Temple's inequality for Rydberg atoms with blockade on a star with four arms

The bonds ⟨ij⟩ are 1–2, 1–3, 1–4, 1–5. Each atom is 0 or 1 (excited, at energy δ), and bonded atoms are never both excited. Each allowed flip has amplitude −g. Enclose the lowest eigenvalue E₀ for
  (a) g = 3; δ = 1
  (b) g = 1; δ = 4 on site 1 and 1 elsewhere
  (c) g = 1; δ = −2

Bounds on energies and overlaps are rounded outwards (lower ones down, upper ones up). Percentages come from the rounded numbers as printed.

(a) No off-diagonal element is positive, so by Perron–Frobenius some ground state is nonnegative and has every symmetry. Up to the site permutations (2 3 4 5) and (2 3), the amplitudes (with their weights) are ψ₁ on 00000 (1), ψ₂ on 10000 (1), ψ₃ on 01000 (4), ψ₄ on 01100 (6), ψ₅ on 01110 (4), ψ₆ on 01111 (1). The weight w counts the configurations that share an amplitude. H is symmetric for the squared norm Σ wψ², and ⟨H⟩ = Σ wψ(Hψ)/Σ wψ². On the amplitudes, H acts as
  (Hψ)₁ = −3ψ₂ − 12ψ₃
  (Hψ)₂ = −3ψ₁ + ψ₂
  (Hψ)₃ = −3ψ₁ + ψ₃ − 9ψ₄
  (Hψ)₄ = −6ψ₃ + 2ψ₄ − 6ψ₅
  (Hψ)₅ = −9ψ₄ + 3ψ₅ − 3ψ₆
  (Hψ)₆ = −12ψ₅ + 4ψ₆

Delete row and column 4. What is left maps (5, 2, 2, 1, 2) to (−30, −13, −13, −3, −4), so none of its levels is below the smallest entry-by-entry ratio of the second vector to the first (Barta). By interlacing, the second level of these equations is at least β = −13/2. Then ⟨(H − E₀)(H − β)⟩ ≥ 0 gives E₀ ≥ ⟨H⟩ − σ²/(β − ⟨H⟩), for a state of variance σ² with ⟨H⟩ < β (Temple), while E₀ ≤ ⟨H⟩.

ψ = (4, 1, 3, 2, 2, 2) has Hψ = (−39, −11, −27, −26, −18, −16), and
  ⟨ψ|ψ⟩ = 16 + 1 + 36 + 24 + 16 + 4 = 97
  ⟨ψ|Hψ⟩ = −156 − 11 − 324 − 312 − 144 − 32 = −979
  ⟨Hψ|Hψ⟩ = 1521 + 121 + 2916 + 4056 + 1296 + 256 = 10166
So ⟨H⟩ = −979/97 ≤ −10.0927 and σ² = 10166/97 − (979/97)² ≈ 2.9398. In terms of the three sums, Temple's bound is (β⟨ψ|Hψ⟩ − ⟨Hψ|Hψ⟩)/(β⟨ψ|ψ⟩ − ⟨ψ|Hψ⟩), so E₀ ≥ [−(13/2)·(−979) − 10166]/[−(13/2)·97 + 979] = −7605/697 ≥ −10.9111.

ψ = (15, 4, 12, 10, 8, 7) has Hψ = (−156, −41, −123, −100, −87, −68), and
  ⟨ψ|ψ⟩ = 225 + 16 + 576 + 600 + 256 + 49 = 1722
  ⟨ψ|Hψ⟩ = −2340 − 164 − 5904 − 6000 − 2784 − 476 = −17668
  ⟨Hψ|Hψ⟩ = 24336 + 1681 + 60516 + 60000 + 30276 + 4624 = 181433
So ⟨H⟩ = −17668/1722 = −1262/123 ≤ −10.2601 and σ² = 181433/1722 − (17668/1722)² ≈ 0.0909. Then E₀ ≥ [−(13/2)·(−17668) − 181433]/[−(13/2)·1722 + 17668] = −9513/925 ≥ −10.2844. This state's squared overlap with the ground state is at least (β − ⟨H⟩)/(β − E₀) (Eckart), and so by the lower bound at least 0.993.

Hence −10.2844 ≤ E₀ ≤ −10.2601, a gap of 0.24% of the trial energy's depth below the best unsymmetrized configuration (at 0). Numerically (uncertified) E₀ ≈ −10.2647, so the lower bound has 81% of the slack.

(b) Now
  (Hψ)₁ = −ψ₂ − 4ψ₃
  (Hψ)₂ = −ψ₁ + 4ψ₂
  (Hψ)₃ = −ψ₁ + ψ₃ − 3ψ₄
  (Hψ)₄ = −2ψ₃ + 2ψ₄ − 2ψ₅
  (Hψ)₅ = −3ψ₄ + 3ψ₅ − ψ₆
  (Hψ)₆ = −4ψ₅ + 4ψ₆

Delete row and column 3. What is left maps (2, 1, 4, 5, 5) to (−1, 2, −2, −2, 0), so β = −1/2.

ψ = (4, 1, 2, 1, 1, 1) has Hψ = (−9, 0, −5, −4, −1, 0), and
  ⟨ψ|ψ⟩ = 16 + 1 + 16 + 6 + 4 + 1 = 44
  ⟨ψ|Hψ⟩ = −36 − 40 − 24 − 4 = −104
  ⟨Hψ|Hψ⟩ = 81 + 100 + 96 + 4 = 281
So ⟨H⟩ = −104/44 = −26/11 ≤ −2.3636 and σ² = 281/44 − (104/44)² ≈ 0.7996. Then E₀ ≥ [−(1/2)·(−104) − 281]/[−(1/2)·44 + 104] = −229/82 ≥ −2.7927.

ψ = (14, 2, 8, 5, 3, 2) has Hψ = (−34, −6, −21, −12, −8, −4), and
  ⟨ψ|ψ⟩ = 196 + 4 + 256 + 150 + 36 + 4 = 646
  ⟨ψ|Hψ⟩ = −476 − 12 − 672 − 360 − 96 − 8 = −1624
  ⟨Hψ|Hψ⟩ = 1156 + 36 + 1764 + 864 + 256 + 16 = 4092
So ⟨H⟩ = −1624/646 = −812/323 ≤ −2.5139 and σ² = 4092/646 − (1624/646)² ≈ 0.0145. Then E₀ ≥ [−(1/2)·(−1624) − 4092]/[−(1/2)·646 + 1624] = −3280/1301 ≥ −2.5212. This state's squared overlap with the ground state is at least 0.996.

Hence −2.5212 ≤ E₀ ≤ −2.5139, a gap of 0.29% of the trial energy's depth below the best unsymmetrized configuration (at 0). Numerically E₀ ≈ −2.51587, so the lower bound has 73% of the slack.

(c) Now
  (Hψ)₁ = −ψ₂ − 4ψ₃
  (Hψ)₂ = −ψ₁ − 2ψ₂
  (Hψ)₃ = −ψ₁ − 2ψ₃ − 3ψ₄
  (Hψ)₄ = −2ψ₃ − 4ψ₄ − 2ψ₅
  (Hψ)₅ = −3ψ₄ − 6ψ₅ − ψ₆
  (Hψ)₆ = −4ψ₅ − 8ψ₆

Delete row and column 5. What is left maps (1, 1, 1, 1, 1) to (−5, −3, −6, −6, −8), so β = −8.

ψ = (0, 0, 0, 1, 2, 4) has Hψ = (0, 0, −3, −8, −19, −40), and
  ⟨ψ|ψ⟩ = 6 + 16 + 16 = 38
  ⟨ψ|Hψ⟩ = −48 − 152 − 160 = −360
  ⟨Hψ|Hψ⟩ = 36 + 384 + 1444 + 1600 = 3464
So ⟨H⟩ = −360/38 = −180/19 ≤ −9.4736 and σ² = 3464/38 − (360/38)² ≈ 1.4072. Then E₀ ≥ [−8·(−360) − 3464]/[−8·38 + 360] = −73/7 ≥ −10.4286.

ψ = (0, 0, 1, 2, 5, 12) has Hψ = (−4, 0, −8, −20, −48, −116), and
  ⟨ψ|ψ⟩ = 4 + 24 + 100 + 144 = 272
  ⟨ψ|Hψ⟩ = −32 − 240 − 960 − 1392 = −2624
  ⟨Hψ|Hψ⟩ = 16 + 256 + 2400 + 9216 + 13456 = 25344
So ⟨H⟩ = −2624/272 = −164/17 ≤ −9.6470 and σ² = 25344/272 − (2624/272)² ≈ 0.1107. Then E₀ ≥ [−8·(−2624) − 25344]/[−8·272 + 2624] = −68/7 ≥ −9.7143. This state's squared overlap with the ground state is at least 0.960.

Hence −9.7143 ≤ E₀ ≤ −9.6470, a gap of 4.1% of the trial energy's depth below the best unsymmetrized configuration (at −8). Numerically E₀ ≈ −9.6569, so the lower bound has 85% of the slack.